How low can the lattice energy of rigid-ion Zn₃P₂ be, over all crystal structures?

Ions are modelled as classical hard spheres with central point charges: Zn²⁺ of radius 0.6 Å and P³⁻ of radius 2.1 Å. Two ions that don't overlap have the energy Z_i Z_j/r, with r in Å, so the unit is e²/(4πε₀ Å), about 14.4 eV. The radii only define a model, which needn't reproduce a real compound. Bound E₀, the infimum of the Ewald energy per formula unit over all periodic arrangements with the composition Zn₃P₂, at any density and with any cell.

Bounds are rounded outwards (lower ones down, upper ones up). Gaps and the bounds on M come from the printed energy bounds.

Onsager spreads each charge over its ion's surface. By Newton's theorem no pair energy changes, and the total with the self-energies Z²/(2R) is a nonnegative field energy. So E₀ ≥ −(12/0.6 + 18/2.1)/2 ≈ −(20 + 8.5714)/2 ≥ −14.29. Shells of like sign may overlap, since that only lowers their repulsion. So the cations' shells can grow by δ if the anions' shrink by δ. The best δ solves 12/(0.6 + δ)² = 18/(2.1 − δ)², and δ = 0.61 gives E₀ ≥ −(12/1.21 + 18/1.49)/2 ≈ −(9.9174 + 12.0805)/2 ≥ −11.00.

The contact distances are Zn–Zn 1.2, Zn–P 2.7, P–P 4.2, and the radius ratio is 0.29. Each structure type (or its antitype) below has its free parameters tuned within a range and is shrunk until ions touch. Only the nearest shells are listed.
type | P around Zn | touching, to 0.5% | volume (Å³) | E, at most
La₂O₃ (c/a = 1.48) | 2.67 at 2.70, 2 at 3.09 | Zn–P, P–P | 119 | −9.021
corundum (c/a = 2.6) | 2 at 2.70, 2 at 2.88 | Zn–P, P–P | 128 | −8.987
The first is P-3m1 with a = 4.525 and c/a = 1.477, P at (1/3, 2/3, 0.247), Zn at (0, 0, 0) and (1/3, 2/3, 0.651).
The La₂O₃ type lies 1.979 above the better smearing bound. No shells overlap in it, so all of that is field energy.

More generally, replace each pair energy by a smooth h_ij(r) that is no larger beyond contact. If the matrix of Fourier transforms ĥ_ij(k) is positive semidefinite, the sum of h over all pairs and self-pairs is a sum of squares over k, so E₀ ≥ −[3h_ZnZn(0) + 2h_PP(0)]/2. A semidefinite program takes h_ij as a Gaussian-smoothed pair energy plus a polynomial in r² times a Gaussian, and interval arithmetic verifies it. Its dual is the relaxed optimum, a set of neighbour shells (uncertified, and counted only above 0.02 neighbours) that no crystal need have. Gaps are relative to the best lattice energy found.
method | P touching Zn | h_ZnZn(0), h_PP(0) | lower bound | gap | seconds (per Gaussian width)
ionic radii | – | 6.667, 4.286 | −14.29 | 58% | –
shifted radii | – | 3.306, 6.040 | −11.00 | 22% | –
degree 3 | 5.26 | 2.5793, 5.9952 | −9.865 | 9.4% | 0.6
degree 7 | 4.74 | 2.4866, 5.8527 | −9.583 | 6.2% | 0.9
degree 15 | 4.7 | 2.4624, 5.8662 | −9.560 | 6.0% | 1.5
degree 23 | 4.7 | 2.461, 5.867 | −9.559 | 6.0% | 3.0
So −9.559 ≤ E₀ ≤ −9.021.

nearest shells | relaxed optimum | La₂O₃ type
Zn around Zn | 10.6 at 3.55, 6.41 at 4.79 | 2 at 3.30, 4 at 3.50
P around Zn | 4.7 at 2.70, 7.94 at 4.75 | 2.67 at 2.70, 2 at 3.09
P around P | 13.3 at 4.20, 7.71 at 6.53 | 3 at 4.21, 3 at 4.27
Without the hard cores between like charges, the bound falls to −9.822, and the optimum has P–P pairs at 3.81.

Write E = −6M/2.7, so that M is the Madelung constant at the contact distance. The La₂O₃ type has M ≥ 4.059, and no arrangement of these ions has M > 4.302.